Finite-size gap criteria for a 4-state chain with a matrix-product ground state

On an infinite chain with the states |0⟩, |1⟩, |2⟩, |3⟩, Ω has amplitudes ⋯A(s₁)A(s₂)⋯, where
A(0) = [[1,−2], [0,−2]]
A(1) = [[3,−2], [0,−2]]
A(2) = [[3,0], [−2,3]]
A(3) = [[2,0], [1,0]]
In H = Σhᵢ, each h projects 2 adjacent sites on the kernel of their density matrix in Ω. Bound the bulk gap Δ.

All bounds are rounded outwards (lower ones down, upper ones up). The percentage width comes from the printed bounds.

The entries of A(s₁)A(s₂) give the 2-site states that occur in Ω:
(1,1): |00⟩ + 3|01⟩ + 7|02⟩ + 3|10⟩ + 9|11⟩ + 13|12⟩ + 4|13⟩ + 3|20⟩ + 9|21⟩ + 9|22⟩ + 6|23⟩ + 2|30⟩ + 6|31⟩ + 6|32⟩ + 4|33⟩
(1,2): 2|00⟩ + 2|01⟩ − 6|02⟩ − 2|10⟩ − 2|11⟩ − 6|12⟩ − 6|20⟩ − 6|21⟩ − 4|30⟩ − 4|31⟩
(2,1): 4|02⟩ − 2|03⟩ + 4|12⟩ − 2|13⟩ − 2|20⟩ − 6|21⟩ − 12|22⟩ − |23⟩ + |30⟩ + 3|31⟩ + 3|32⟩ + 2|33⟩
(2,2): 4|00⟩ + 4|01⟩ − 6|02⟩ + 4|10⟩ + 4|11⟩ − 6|12⟩ − 2|20⟩ − 2|21⟩ + 9|22⟩ − 2|30⟩ − 2|31⟩
They span 4 of 16 dimensions. Products of length 1 span all 2×2 matrices and 2 sites have exactly 4 zero-energy states. So on any longer stretch those differ only by their end indices, and Ω is the infinite chain's only one. The range of h is the orthogonal complement, spanned by these vectors:
|30⟩ − |31⟩ + |33⟩
|00⟩ + |02⟩ − |30⟩ − |32⟩
|02⟩ − |10⟩ + |11⟩ − |12⟩
|13⟩ − |23⟩ + |32⟩ − |33⟩
|01⟩ + |12⟩ − |13⟩ − |31⟩ − |32⟩
|00⟩ − |01⟩ + |03⟩ − |10⟩ + |11⟩ − |13⟩
|00⟩ − |01⟩ − |03⟩ − |10⟩ + |11⟩ − |33⟩
|02⟩ − |12⟩ − |13⟩ − |20⟩ + |21⟩ + |33⟩
|13⟩ − |23⟩ − |30⟩ + |31⟩ − |32⟩ + |33⟩
|00⟩ + |01⟩ − |02⟩ − |10⟩ − |11⟩ + |20⟩ + |30⟩ + |31⟩ + |33⟩
|02⟩ + |03⟩ + |10⟩ + |13⟩ − 2|20⟩ + |30⟩ − |32⟩ − |33⟩
|02⟩ − |10⟩ − |11⟩ + |12⟩ − |13⟩ − 2|21⟩ + 2|22⟩ − |23⟩ + |30⟩

H² is H plus anticommutators, and only those of overlapping terms can be negative. Projectors obey {h₁,h₂} ≥ −c(h₁ + h₂), where c² is the largest eigenvalue x < 1 of h₁h₂. Its distinct blocks with such an x above 0:
On the 64 states connected to |000⟩ h₁ and h₂ have ranks 48 and 48; x = 0.610
So c ≤ 0.782: H² ≥ (1 − 2c)H has coefficient −0.564 and fails.

Finite-size criteria. Let εₘ be the least nonzero level of m consecutive terms. Here ε₄ ≥ 0.0652, so for weights wⱼ the translates of (Σwⱼhⱼ)² sum to at least ε₄(Σwⱼ)²H/4, by Cauchy–Schwarz. That sum counts the products of terms n apart with weight qₙ = Σwⱼwⱼ₊ₙ. Compared with q₁H², it lacks only products of commuting terms, which are ≥ 0, and h² = h bounds its excess.
Knabe's flat weights: w = (1, 1, 1, 1), q = (4, 3, 2, 1), so 3H² + H ≥ (4²/4)·0.0652H, which is empty unless ε₄ > 1/4.
Gosset and Mozgunov's j(m + 1 − j): w = (2, 3, 3, 2), q = (26, 21, 12, 4), so 21H² + 5H ≥ (10²/4)·0.0652H, which is empty unless ε₄ > 1/5.

The transfer map E(X) = ΣA(s)XA(s)ᵀ is [[23,−8,−8,8], [−4,1,0,8], [−4,0,1,8], [5,−6,−6,17]] on X₁₁,X₁₂,X₂₁,X₂₂. From (x − 1)(x − 5)(x − 9)(x − 27) = 0 its top eigenvalue is λ = 27, with left eigenvector L = [[89,−32], [−32,20]] and right R = diag(2, 1). The next in modulus is 9, so the correlation length is 0.910.

One site has density matrix [[179,357,367,146], [357,891,1029,438], [367,1029,1355,526], [146,438,526,248]]/2673. A single mode Σₓe^(ikx)(Oₓ − ⟨O⟩)Ω is orthogonal to Ω, so Δ is at most its energy f/S, where f and S are the Fourier sums over all x of ⟨O₀†HOₓ⟩ and of the connected Cₓ = ⟨O₀†Oₓ⟩. Cₓ and S come from unrounded values. The 9 best distinct bounds from the |s⟩⟨t|, with k the best multiple of π/2 or π/3 for each O:
O | ⟨O⟩ | C₀, C₁, C₂ | f | k | S | Δ ≤
|0⟩⟨0| | 0.0670 | 0.0625, −0.00212, −0.000456 | 0.0810 − 0.00994 cos k | π/3 | 0.0610 | 1.25
|0⟩⟨1| | 119/891 | 0.315, −0.00699, −0.000572 | 0.424 − 0.0188 cos k | π/2 | 0.317 | 1.34
|0⟩⟨2| | 0.137 | 0.488, 0.0189, 0.00535 | 0.670 + 0.0123 cos k | 0 | 0.543 | 1.26
|0⟩⟨3| | 0.0546 | 0.0898, −0.00176, 0.000597 | 0.117 − 0.00339 cos k | π | 0.0940 | 1.29
|2⟩⟨0| | 0.137 | 0.0481, 0.0189, 0.00535 | 0.0429 + 0.0181 cos k | 0 | 0.103 | 0.593
|2⟩⟨1| | 343/891 | 0.185, 0.0213, 0.00620 | 0.1869 + 0.0006902 cos k | 0 | 0.2468 | 0.761
|2⟩⟨2| | 0.507 | 0.250, −0.0102, −0.00286 | 0.2847 − 0.02817 cos k | π/3 | 0.2445 | 1.11
|2⟩⟨3| | 0.197 | 0.0541, −0.000481, −0.00113 | 0.0603 − 0.0115 cos k | π/3 | 0.0565 | 0.966
|3⟩⟨0| | 0.0546 | 0.0640, −0.00176, 0.000597 | 0.09778 − 0.01304 cos k | 0 | 0.06281 | 1.35
Optimizing a plane wave of one tensor B that replaces the A's on 1, 2, 3, 4 sites (12, 48, 192, 768 parameters, 3 s) gives Δ ≤ 0.0864, 0.0804, 0.0788, 0.0783 at k = 0.

The lower bounds from each length follow, but no length makes a finite-size criterion positive. A semidefinite program also finds a γ for which H² − γH splits into positive m-term pieces and positive distant products, so Δ ≥ γ.
m | largest matrix | εₘ ≥ | unknowns in the program | γ | seconds
2 | 64 | 0.2189 | 78 | fails (≈ −0.0070) | 0.05
3 | 256 | 0.0980 | 1830 | 0.0430 | 3
4 | 1024 | 0.0652 | – | not run | 0.8

So 0.0430 ≤ Δ ≤ 0.0783, a width of 45% of the upper bound.

Multiplying A(0) by t and rebuilding h gives these brackets, from γ on 3 terms and B on 3 sites:
t | correlation length | Δ
1/3 | 0.771 | 0.0474 to 0.0903
1/2 | 0.768 | 0.0502 to 0.0905
1 | 0.910 | 0.0430 to 0.0788
2 | 2.31 | 0.0125 to 0.0258
3 | 3.48 | 0.00443 to 0.0136